Gap of a valence-bond solid of spins 3/2 and 1

An infinite chain repeats the sites A, B, C, D, of spins 3/2, 1, 1, 3/2. H = Σhᵢ has P(5/2) on AB, P(2) on BC, P(5/2) on CD and P(2) + 3P(3) on DA, where P(J) projects two neighbours on total spin J. Bound the bulk gap Δ.

All bounds are rounded outwards (lower ones down, upper ones up). The percentage width comes from the printed bounds, as does the percentage after “at least”, which is rounded down.

The ground state Ω has n = 1, 1, 1, 2 spin-½ singlets on AB, BC, CD, DA, which caps J at 3/2, 1, 3/2, 1, and is unique by the AKLT argument. With x = Sᵢ·Sᵢ₊₁:
AB, CD: J = 1/2, 3/2, 5/2 has x = −5/2, −1, 3/2, so h = (2x + 5)(x + 1)/20
BC: J = 0, 1, 2 has x = −2, −1, 1, so h = (x + 2)(x + 1)/6
DA: J = 0, 1, 2, 3 has x = −15/4, −11/4, −3/4, 9/4, so h = −(4x + 15)(4x + 11)(4x − 27)/2880

Upper bounds. The single mode ΣuᵢSᵢᶻΩ is orthogonal to Ω. Sᵢᶻ raises a bond's total spin J by at most 1, so the bond costs K|uᵢ − uᵢ₊₁|², with K the product of the top J's probability, the mean squared matrix element and the first penalty. Correlations are ⟨SᵢᶻSⱼᶻ⟩ = (Sᵢ+1)(Sⱼ+1)/3 times −n/(n+2) for each bond between.
bond | J: probability | squared element | K | −n/(n+2)
AB | 1/2: 4/9, 3/2: 5/9 | 3/2 → 5/2: 3/10 | 1/6 | −1/3
BC | 0: 1/3, 1: 2/3 | 1 → 2: 5/18 | 5/27 | −1/3
CD | 1/2: 4/9, 3/2: 5/9 | 3/2 → 5/2: 3/10 | 1/6 | −1/3
DA | 0: 3/8, 1: 5/8 | 1 → 2: 2/3 | 5/12 | −1/2
For uᵢ = (−1)ⁱ a cell has energy 101/27 and squared norm 1901/159, so Δ ≤ 0.313. Optimizing a plane wave that alters Ω's matrix-product tensors on 1, 2, 3, 4 sites (11, 36, 108, 374 parameters, 0.4 s) gives Δ ≤ 0.307, 0.2832, 0.28248, 0.28241 at a phase per cell of 0. On 3 sites, waves with Sᶻ = 0, 1, 2 give 0.28248, 0.28248, 0.695.

On three sites the penalized spins of the two bonds overlap by 6j symbols. The lowest sectors of h₁ + h₂ with several states in which both bonds can be penalized:
sites | total spin | bond spins | overlaps | least nonzero level
ABC | 3/2 | 5/2 × 2 | [[√5/10]] | 20E² − 40E + 19 = 0, E = (10 − √5)/10
ABC | 5/2 | 5/2 × 2 | [[√30/10]] | 10E² − 20E + 7 = 0, E = (10 − √30)/10
CDA | 1 | 5/2 × 2 | [[√5/10]] | 20E² − 40E + 19 = 0, E = (10 − √5)/10
CDA | 2 | 5/2 × 2,3 | [[√35/10,√2/10]] | 100E³ − 500E² + 659E − 189 = 0, E = 0.3968
CDA | 3 | 5/2 × 2,3 | [[2√5/5,√5/5]] | 5E² − 25E + 28 = 0, E = (25 − √65)/10
BCD has the same least levels as ABC.
DAB has the same least levels as CDA.
Over all sectors, listed or not, the nonzero levels are at least 0.4522 on ABC and BCD; 0.3967 on CDA and DAB. As H² ≥ Σ(hᵢ + hᵢ₊₁)² − Σhᵢ², and h² is at most its largest weight times h, H² ≥ γH holds with γ, set by DA, equal to 0.3967 + 0.3967 − 3, which is not positive.

Lower bounds. Let εₘ be the least nonzero level of m consecutive terms with open ends. Terms more than 1 apart commute, so their products are ≥ 0, and ‖h‖ ≤ 3. Squaring the block and adding its translates, as Knabe did, then gives Δ ≥ (mεₘ − 3)/(m − 1), which no length below makes positive. More flexibly, a semidefinite program makes Σᵢⱼhᵢhⱼ/(m − |i − j|) − γΣhᵢ/m + Y⊗1 − 1⊗Y ≥ 0 on the block, where Y acts on the excited states of m − 1 terms, within each total spin. Over all translates Y cancels and only distant products are missing, so H² ≥ γH and Δ ≥ γ.
m | largest matrix | εₘ ≥ | its total spin and sites | unknowns in Y | γ | seconds
2 | 3 | 0.3967 | 2, CDA | 5 | fails (≈ −0.16) | 0.02
3 | 8 | 0.3399 | 2, CDAB | 42 | 0.214 | 0.1
4 | 24 | 0.3262 | 2, BCDAB | 344 | 0.2794 | 0.3
5 | 81 | 0.3216 | 5/2, ABCDAB | 3084 | 0.28177 | 7
6 | 220 | 0.3140 | 2, CDABCDA | – | not run | 0.5

What mattered at m = 4. Each version of that inequality is limited by a worst block state (uncertified), whose products at distance 0, 1, … add up to about the best γ, in units of its energy. With Y = 0 it has 16, 34, 34, 16% of its energy on successive terms (averaged over degenerate states), whereas Y forces equal shares, on average over where the block starts.
version | % of its energy in the leading parts of h | products by distance | γ
Y = 0 | DA(2): 40, AB(5/2): 25, CD(5/2): 25, BC(2): 10, the rest: <1 | 1.006, −0.955, 0.085, 0.001 | 0.136
no products beyond distance 1 | DA(2): 31, AB(5/2): 25, CD(5/2): 25, BC(2): 19, the rest: <1 | 1.0077, −0.9165 | 0.0911
full | DA(2): 31, AB(5/2): 25, CD(5/2): 25, BC(2): 19, the rest: <1 | 1.004, −0.803, 0.077, 0.001 | 0.2794

So 0.28177 ≤ Δ ≤ 0.28241, a width of 0.23% of the upper bound. The bound from the best explicit u above is too high by at least 10%.